Temple's bound for H₈⁷⁺ as a hexagonal umbrella

Nucleus 1 (charge 1) is at (0,0,0); nuclei 2–7 (charge 1) are at height z = −0.8, 2 from the z axis, at azimuths 0°, 60°, …, 300°; nucleus 8 (charge 1) is at (0,0,2.4). They are held fixed. An electron in ℝ³, at distances r₁, …, r₈ from them, has H = −½Δ − 1/r₁ − … − 1/r₈ in atomic units. We enclose its ground energy E from a trial function's mean ⟨H⟩ and variance σ².

Bounds are rounded outwards (lower ones down, upper ones up), and gaps come from the printed numbers. Each basis's ⟨H⟩ and Eckart's numerator are rounded up, and ρ and Eckart's denominator down.

The point group C₆v makes the sites within {2–7} equivalent. The distances, which the sums use unrounded, are
site | to 1 | to 2 | to 3 | to 4 | to 5 | to 6 | to 7 | to 8 | others' charge/distance, summed | ⟨H⟩ in its 1s orbital
1 | 0 | 2.15 | 2.15 | 2.15 | 2.15 | 2.15 | 2.15 | 2.4 | 3.20 | −3.57
2 | 2.15 | 0 | 2 | 3.46 | 4 | 3.46 | 2 | 3.77 | 2.56 | −2.98
8 | 2.4 | 3.77 | 3.77 | 3.77 | 3.77 | 3.77 | 3.77 | 0 | 2.01 | −2.49

The ground state has no node, so the group leaves it unchanged, and all trial functions below are invariant too. If ρ is at most the next level of that symmetry, then ⟨(H−E)(H−ρ)⟩ ≥ 0, so E ≥ ⟨H⟩ − σ²/(ρ − ⟨H⟩) once ⟨H⟩ < ρ. Birman–Schwinger with N Sturmian shells on each of the 8 sites and a bounded tail certifies these floors under the first three such levels:
N | lowest | second | third | time
2 | −5.64 | −5.56 | −5.54 | 20 ms
4 | −3.85 | −3.20 | −2.96 | 20 ms
6 | −3.76 | −2.93 | −2.60 | 30 ms
8 | −3.75 | −2.90 | −2.57 | 60 ms
12 | −3.75 | −2.89 | −2.56 | 0.4 s
17 | −3.740 | −2.883 | −2.550 | 3.4 s
So take ρ = −2.89.

As a first trial function u, add up
e^(−0.12r₁²) + 10e^(−0.6r₁²) + 5e^(−4r₁²);
2e^(−0.6rᵢ²) + e^(−4rᵢ²) for i = 2–7;
e^(−4r₈²).
With T = −½Δ and V = T − H, normalized u has ⟨T⟩ = 0.553, ⟨V⟩ = 4.239, ‖Tu‖² = 1.010, 2⟨Tu,Vu⟩ = 6.276 and ⟨V²⟩ = 19.244. So ⟨H⟩ is in [−3.687, −3.686] and σ² = ‖Hu‖² − ⟨H⟩² ≈ 1.010 − 6.276 + 19.244 − 13.590, from unrounded integrals, is at most 0.390, which gives E ≥ −3.687 − 0.390/0.796 ≥ −4.18.

Now give each site Gaussians with exponents 0.03×2.5ʲ, j = 0–31 for s, 1–10 for p, 1–6 for d and 2–4 for f, and keep their combinations of that symmetry; the interval integrals take 14 s. Temple uses the Ritz vector, and Lehmann's bound is Temple's maximized over the basis, which grows in j or in angular momentum, whichever gives the smaller σ². The split is the percentage of σ² within 0.1 of a site, from 0.1 to 1, and beyond 1 (uncertified).
basis | size | ⟨H⟩ | σ² ≤ | split | Temple | Lehmann | its gap/(−E)
s, j≤3 | 12 | −3.661 | 0.528 | 34/53/13 | −4.35 | −4.29 | 17%
s, j≤6 | 21 | −3.710 | 0.325 | 70/20/10 | −4.11 | −4.05 | 9.1%
s, j≤10 | 33 | −3.712 | 0.114 | 46/26/28 | −3.86 | −3.83 | 3.2%
sp, j≤10 | 73 | −3.7385 | 0.0520 | 92/5/3 | −3.800 | −3.796 | 1.5%
sp, j≤15 | 88 | −3.73857 | 0.00911 | 60/25/15 | −3.7494 | −3.7477 | 0.24%
sp, j≤20 | 103 | −3.73857 | 0.00446 | 19/51/30 | −3.7439 | −3.7425 | 0.11%
spd, j≤20 | 133 | −3.73894 | 0.00123 | 50/31/19 | −3.7404 | −3.7401 | 0.031%
spdf, j≤20 | 151 | −3.738987 | 0.000549 | 95/3/2 | −3.73964 | −3.73962 | 0.017%
spdf, j≤25 | 166 | −3.7389876 | 8.84×10⁻⁵ | 66/21/13 | −3.739092 | −3.739077 | 0.0024%
spdf, j≤31 | 184 | −3.7389876 | 3.90×10⁻⁵ | 24/46/30 | −3.739034 | −3.739020 | 0.00087%
In the last row Temple's bound is 3.90×10⁻⁵/0.849 ≈ 4.6×10⁻⁵ under ⟨H⟩, and beats the Sturmian floor −3.740.

Raising the top exponent from 2.7×10⁶ to 2.7×10⁸ divides σ² by 6.2 and lifts Temple's bound by 0.00055, while the unrounded ⟨H⟩ moves by less than 10⁻⁹. A missing cusp costs variance in proportion to (charge × ψ)² at the site. The best ψ has |ψ| = 0.56 at {1}, |ψ| = 0.16 at {2–7} and |ψ| = 0.036 at {8}, which, counting every site, predicts shares of 67%, 33% and <1%; within 0.1 of the sites, the row spdf, j≤20 has 67%, 33% and <1%.

Leaving out some of the 184 functions moves the two unrounded bounds as follows:
left out | ⟨H⟩ rises by | Lehmann falls by
j>10 | 6.4×10⁻⁶ | 0.054
exponents up to 0.075 | 1.0×10⁻⁷ | 1.2×10⁻⁶
p | 0.00083 | 0.0060
d | 0.00014 | 0.0010
f | 4.2×10⁻⁵ | 0.00043
those on {1} | 0.027 | 0.030
those on {2–7} | 0.017 | 0.016
those on {8} | 0.00014 | 0.00026

The second level's floor from N = 2, −5.56, is under E itself and can't serve as ρ. With ρ = −3.2 from N = 4, Temple's last gap would be 7.2×10⁻⁵ in place of 4.6×10⁻⁵. Ignoring symmetry, ρ couldn't exceed the first excited level, about −3.146 (uncertified), which would widen the gap at least 1.4-fold. Lehmann's method with two levels under ρ = −2.55 gives E ≥ −3.739011. Its floor for the second level of this symmetry, with the second Ritz value, puts that level in [−2.88151, −2.88130], which is [0.85747, 0.85772] above E. By Eckart's inequality, at most (⟨H⟩ − E)/(ρ − E) ≤ 2.4×10⁻⁵/0.849 ≤ 2.9×10⁻⁵ of the last Ritz vector's squared norm lies outside the true state. Altogether −3.739011 ≤ E ≤ −3.7389876.